Boundary terms in a cluster bound for the Hubbard model on the pyrochlore lattice at n = 1

Spin-½ electrons move on an infinite three-dimensional lattice with sites A, B, C and D in each cell. Each cell's bonds, with the far end's cell offset in brackets, are A–B, A–C, A–D, B–C, B–D, C–D, B–A(1,0,0), C–A(0,1,0), D–A(0,0,1), B–D(1,0,−1), B–C(1,−1,0), C–D(0,1,−1). Each site has six bonds.

  H = −Σ_bonds t T_ij + Σ_sites U d_i,

with T_ij = Σ_σ (c†_iσ c_jσ + h.c.), n_i = n_i↑ + n_i↓ and d_i = n_i↑ n_i↓. Here t = 1 and U = 6. There is n = 1 electron per site, and e is the ground-state energy per site.

Take the cluster A001 B001 C001 D001 D010 A011, with sites numbered 1 to 6 in that order. Sites are named by position, so B100 is site B of cell (1,0,0). Which equalities between the means of equivalent operators raise its lower bound on e most, once the weights of H's own terms are optimized?

Bounds are rounded outwards (lower ones down, upper ones up), and a tiny safety margin can shift even round values. Gaps and percentages come from the printed numbers.

Averaging a ground state over the lattice's symmetries keeps its energy and gives equivalent terms equal means. All sites are equivalent. So if a cluster operator h has the same total coefficient, for each type of term, as one cell of H − μ Σ n_i, then 4e − 4μ = ⟨h⟩, which is at least the lowest level λ of h over all sectors of particle number and Sᶻ. Each bound has its own best μ, and a cluster's means refer to a mixture of the lowest states of h with the right density. The cluster has the bonds 12 13 14 23 24 34 35 36 56. Equal weights give
  h = −(4/3)(T_12 + T_13 + T_14 + T_23 + T_24 + T_34 + T_35 + T_36 + T_56) + 4(d_1 + d_2 + d_3 + d_4 + d_5 + d_6) − μ[(2/3)(n_1 + n_2 + n_3 + n_4 + n_5 + n_6)],
and e ≥ −1.3477 at μ ≈ 4.50. The largest sector has 400 states. Some of the means that should agree are (uncertified)
  d_1 0.182, d_2 0.182, d_3 0.107, d_5 0.088;
  T_12 0.314, T_13 0.850, T_14 0.314, T_23 0.850, T_35 0.769, T_56 1.502;
  n_1 1.157, n_2 1.157, n_3 0.789, n_5 0.870.
The optimized weights, at μ = 4.11, round to
  h = −4.91(T_12 + T_14 + T_24)/3 − 6.08(T_13 + T_23 + T_34)/3 − 0.94(T_35 + T_36)/2 − 0.07 T_56 + 13.53(d_1 + d_2 + d_4)/3 + 10.27 d_3 + 0.2(d_5 + d_6)/2 − 10.15(n_1 + n_2 + n_4)/3 − 6.13 n_3 − 0.16(n_5 + n_6)/2.
With 0, 1, 2, … electrons the lowest levels are about 0.00, −9.93, −18.31, −19.68, −20.73, −20.985, −20.992, −20.968, −20.88, −20.18, −17.42, −14.65, −8.88. The proved minimum gives e ≥ [−20.9925 + 4.11 × 4]/4 ≥ −1.1382. A separate certificate, not shown, has less rounded coefficients, and its own minimum over all particle numbers gives −1.1365.

Upper bounds come from trial states. Uncorrelated sites, filled at random so as to minimize just the on-site terms, have energy 0. A Hartree–Fock state in a doubled cell (local spins up to 0.39, hardly any net spin) gives e ≤ −0.6371. Separate rods holding 17/24 of the bonds, in matrix-product states of bond dimension 50, give e ≤ −0.5445. A gap is the distance from a lower bound to −0.6371, relative to the energy 0.6371 gained over the uncorrelated sites.

If operators F and G are equivalent in the lattice, a multiple of F − G may be added to h, and the best one forces ⟨F⟩ = ⟨G⟩. Below, operators are averaged over the permutations generated by (1 4)(5 6). We write S_i for the spin at i, X_ij = Σ_σ (c†_iσ c_jσ + h.c.) n_i,−σ, Y_ij = Σ_σ (c†_iσ c_jσ + h.c.)(n_i,−σ − n_j,−σ)² and S_ij = ½ c†_i σ c_j + h.c. (σ being the Pauli matrices). For the five types of operator whose means disagree most, among simple ones on up to three orbitals, imposing just the most violated relation gives
  S_1·S_24 − S_3·S_56, with mean 0.228: e ≥ −1.1244;
  n_3 S_5·S_6 − n_2 S_1·S_4, with mean 0.183: e ≥ −1.1329;
  S_5·S_6 − S_1·S_4, with mean 0.170: e ≥ −1.1332;
  n_1 S_5·S_6 − n_5 S_1·S_4, with mean 0.167: e ≥ −1.1337;
  n_2 S_5·S_6 − n_5 S_1·S_2, with mean 0.167: e ≥ −1.1337.
Each step below makes such trials and keeps the best, reoptimizing all coefficients. An arrow is a translation, and ~ another symmetry.
step | F | G | their sites | ⟨F⟩, ⟨G⟩ before | both after | lower bound | its rise as a share of the starting gap
1 | S_1·S_24 | S_3·S_56 | A001 B001 D001 ~ C001 D010 A011 | 0.019, −0.209 | −0.020 | −1.1244 | 2.4%
2 | S_5·S_6 | S_3·S_5 | D010 A011 ~ C001 D010 | 0.063, −0.199 | −0.155 | −1.1166 | 1.6%
3 | X_14 | X_35 | A001 D001 ~ C001 D010 | 0.353, 0.271 | 0.293 | −1.1050 | 2.3%
4 | X_12 | X_35 | A001 B001 ~ C001 D010 | 0.362, 0.293 | 0.306 | −1.0983 | 1.3%
5 | X_13 | X_53 | A001 C001 ~ D010 C001 | 0.385, 0.274 | 0.358 | −1.0847 | 2.7%
6 | S_2·S_14 | S_3·S_14 | B001 A001 D001 ~ C001 A001 D001 | 0.039, −0.041 | 0.004 | −1.0815 | 0.6%
7 | X_16 | X_54 | A001 A011 ~ D010 D001 | −0.013, −0.126 | −0.057 | −1.0801 | 0.3%
8 | X_15 | X_51 | A001 D010 ~ D010 A001 | −0.005, −0.191 | −0.109 | −1.0749 | 1.0%
9 | X_25 | X_15 | B001 D010 ~ A001 D010 | 0.010, −0.109 | −0.020 | −1.0741 | 0.2%
10 | X_21 | X_31 | B001 A001 ~ C001 A001 | 0.361, 0.301 | 0.321 | −1.0686 | 1.1%
11 | X_51 | X_52 | D010 A001 ~ D010 B001 | −0.008, −0.213 | −0.046 | −1.0626 | 1.2%
12 | X_23 | X_32 | B001 C001 ~ C001 B001 | 0.377, 0.255 | 0.305 | −1.0510 | 2.3%
13 | Y_56 | Y_35 | D010 A011 ~ C001 D010 | 0.581, 0.434 | 0.442 | −1.0493 | 0.3%
14 | Y_12 | Y_23 | A001 B001 ~ B001 C001 | 0.514, 0.433 | 0.477 | −1.0462 | 0.6%
15 | X_53 | X_12 | D010 C001 ~ A001 B001 | 0.344, 0.295 | 0.312 | −1.0395 | 1.3%

At step 3 the largest mismatch, 0.096 between S_2·S_14 and S_5·S_36, would have gained 0.0048, against 0.0116 for the one kept.

Optimizing the weights of H's terms imposes 11 relations and gives −1.1365. Whole families, with P_ij = c†_i↑ c†_i↓ c_j↓ c_j↑ + h.c. and R_kij = c†_k↑ c†_k↓ (c_i↓ c_j↑ + c_j↓ c_i↑) + h.c., add to that:
family | more relations | lower bound | share of that gap closed
+ X_ij | 13 | −1.0702 | 13%
+ S_k·S_ij | 22 | −1.1044 | 6.4%
+ n_i d_j | 13 | −1.1117 | 5.0%
+ Y_ij | 6 | −1.1147 | 4.4%
+ n_i n_j | 6 | −1.1152 | 4.3%
+ n_k n_i n_j | 7 | −1.1225 | 2.8%
+ d_k T_ij | 22 | −1.1231 | 2.7%
+ P_ij | 6 | −1.1271 | 1.9%
+ d_k S_i·S_j | 22 | −1.1290 | 1.5%
+ n_k S_i·S_j | 22 | −1.1296 | 1.4%
+ R_kij | 22 | −1.1309 | 1.1%
+ d_i d_j | 6 | −1.1310 | 1.1%
+ S_i·S_j | 6 | −1.1328 | 0.7%
+ n_k T_ij | 22 | −1.1329 | 0.7%
+ the families on up to two orbitals together | 57 | −1.0425 | 19%
The first eight families' largest mismatches at the optimized weights are X_12 0.345 against X_35 0.267; S_1·S_24 0.019 against S_3·S_56 −0.209; n_5 d_3 0.091 against n_5 d_6 0.039; Y_14 0.527 against Y_35 0.396; n_3 n_5 0.970 against n_5 n_6 0.873; n_1 n_2 n_5 0.904 against n_2 n_5 n_6 0.840; d_5 T_36 0.039 against d_2 T_14 0.005; P_56 0.054 against P_35 0.026.
The family T_ij, with one relation, gains next to nothing alone and has no row.

Result: −1.0395 ≤ e ≤ −0.6371, a gap of 63%. The lower bound comes from step 15, by a separate certificate that is not shown.